Certified bond orders and spin densities of the anion of 1,2-dihydro-1,2-azaborine in the Pariser–Parr–Pople model

The neutral parent is C₄H₆BN, with the SMILES B1C=CC=CN1. Its six heavy atoms, numbered in that order, have one π orbital each, and the six bonds are 1–2–3–4–5–6 and 1–6. The Hamiltonian is H = −t Σ hᵢⱼ + Σ εᵢnᵢ + U Σ nᵢ↑nᵢ↓ + Σ Vᵢⱼ(nᵢ − zᵢ)(nⱼ − zⱼ), where hᵢⱼ = Σσ (c†ᵢσ cⱼσ + h.c.) hops along a bond. Here t = 2.4 eV and U = 11.26 eV. The site energy εᵢ is 9 eV on boron 1, −10 eV on nitrogen 6, and 0 elsewhere. The core charge zᵢ is 0 on atom 1, 2 on atom 6, and 1 elsewhere. The geometry is idealized as flat, with bonds of 1.4 Å and regular rings. The last sum has each pair of atoms once. At r Å apart, Vᵢⱼ is Ohno's form U/√(1 + (Ur/14.4)²) rounded to 0.01 eV, which at the shortest distances gives 7.59 eV at 1.40 Å, 5.25 eV at 2.425 Å and 4.68 eV at 2.80 Å.

Consider the lowest state of this finite lattice model with seven π electrons and total spin S = Sᶻ = 1/2, or the equal mixture if there are several. We bound its expectation values of 12 local operators X, such as h₁₂, Sᶻ₆, n₁↑n₁↓ and S₁·S₂. A bond's order is ⟨hᵢⱼ⟩/2.

Bounds are rounded outwards (lower ones down, upper ones up, after a tiny safety margin that can shift even round values). Ratios and percentages come from the printed numbers.

The Hückel levels are −10.859, −3.817, −1.570, 1.531, 3.796 and 9.920 eV, so seven free electrons leave an open shell, with one in the orbital at 1.531 eV. Atom by atom, the frontier orbital is (0.12, 0.54, −0.47, −0.24, 0.62, −0.16) at 1.531 eV. A Lanczos vector of spin 1/2 over 300 determinants shows that the lowest doublet has ⟨H⟩ ≤ −12.5010 eV, against −11.8767 eV for the best determinant found, a correlation energy of 0.6243 eV. So that doublet's ⟨X⟩ lies between the least and greatest values over all moments that obey its ceiling on ⟨H⟩, make ⟨A†B⟩ a positive semidefinite matrix, and have ⟨A†Z⟩ = 0 for Z = Σnᵢ − 7 and the total Sᶻ − 1/2 and S⁺. A and B run over 1, cᵢσ, nᵢ, nᵢ↑nᵢ↓, cᵢ↑cᵢ↓ and the spins Sᵢ and the families below, together with adjoints, spin-rotated images and i ↔ j.

level | added | moments | ⟨H⟩ ≥ | room under the ceiling | room/correlation energy | seconds for all X
1 | nᵢ↓cᵢ↑ on the 6 atoms | 303 | −15.0435 | 2.5425 | 407% | 2.3
2 | c†c and cc on all 15 pairs (the D, Q and G conditions) | 1173 | −12.6011 | 0.1001 | 16% | 63
3 | Sᶻᵢcⱼ↑ + S⁻ᵢcⱼ↓ on the 6 bonds; nᵢcⱼ↑ on the 6 bonds | 1761 | −12.5967 | 0.0957 | 15% | 120
4 | stationarity conditions, ⟨[H, A†B]⟩ = 0, true of any eigenstate, for A and B of the form cᵢ↑ or nᵢ↓cᵢ↑ | 1851 | −12.5953 | 0.0943 | 15% | 130

Each end of each interval on ⟨X⟩ has its own verified certificate.

X | free electrons | level 1 | level 2 | level 3 | level 4 | trial state
h₁₂ | 0.660 | [−0.39, 2.00] | [1.14, 1.64] | [1.151, 1.632] | [1.223, 1.543] | 1.474
h₁₆ | 0.468 | [−0.40, 1.98] | [0.66, 1.33] | [0.676, 1.314] | [0.814, 1.183] | 0.977
h₂₃ | 1.178 | [−0.38, 2.00] | [0.65, 1.19] | [0.665, 1.182] | [0.805, 1.107] | 0.905
h₃₄ | 1.211 | [−0.41, 1.99] | [0.97, 1.58] | [0.986, 1.567] | [1.087, 1.467] | 1.359
h₅₆ | 0.296 | [−0.45, 1.90] | [0.50, 0.98] | [0.511, 0.966] | [0.618, 0.894] | 0.710
h₁₂ − h₅₆ | 0.364 | [−1.57, 1.88] | [0.33, 0.95] | [0.347, 0.939] | [0.383, 0.841] | 0.764
Sᶻ₄ | 0.029 | [−0.25, 0.47] | [−0.086, 0.079] | [−0.085, 0.076] | [−0.058, 0.057] | −0.037
Sᶻ₆ | 0.012 | [−0.24, 0.47] | [0.084, 0.258] | [0.087, 0.257] | [0.113, 0.208] | 0.187
n₁↑n₁↓ | 0.003 | [−0.01, 0.78] | [0.087, 0.259] | [0.090, 0.256] | [0.120, 0.213] | 0.166
n₆↑n₆↓ | 0.943 | [0.00, 0.96] | [0.35, 0.62] | [0.360, 0.617] | [0.422, 0.537] | 0.502
S₁·S₂ | −0.039 | [−0.71, 0.71] | [−0.381, −0.181] | [−0.380, −0.183] | [−0.357, −0.200] | −0.288
S₅·S₆ | −0.005 | [−0.65, 0.65] | [−0.110, 0.035] | [−0.105, 0.035] | [−0.093, 0.023] | −0.008

Level 2 proves that bond 1–2 has a higher order than 5–6, that the interaction raises ⟨n₁↑n₁↓⟩ and that the interaction lowers ⟨S₁·S₂⟩. No level proves that the spin density on atom 4 is negative, as in the trial state. Subtracting level 4's intervals of h₁₂ and h₅₆ would give [0.329, 0.925], 1.30 times as wide as bounding the difference itself. Stationarity narrows the intervals by 17% for S₅·S₆ up to 55% for n₆↑n₆↓.

A worse trial state raises the ceiling. At level 3 the interval for h₅₆ then grows like this:

ceiling raised by | room | interval | width/√room
0 | 0.0957 | [0.511, 0.966] | 1.5
0.1 | 0.1957 | [0.422, 1.090] | 1.5
0.3 | 0.3957 | [0.294, 1.275] | 1.6
1 | 1.0957 | [−0.012, 1.629] | 1.6

From the first row to the third, the width goes as the room to the power 0.54, near the ½ expected if the least energy at fixed ⟨X⟩ is quadratic in ⟨X⟩.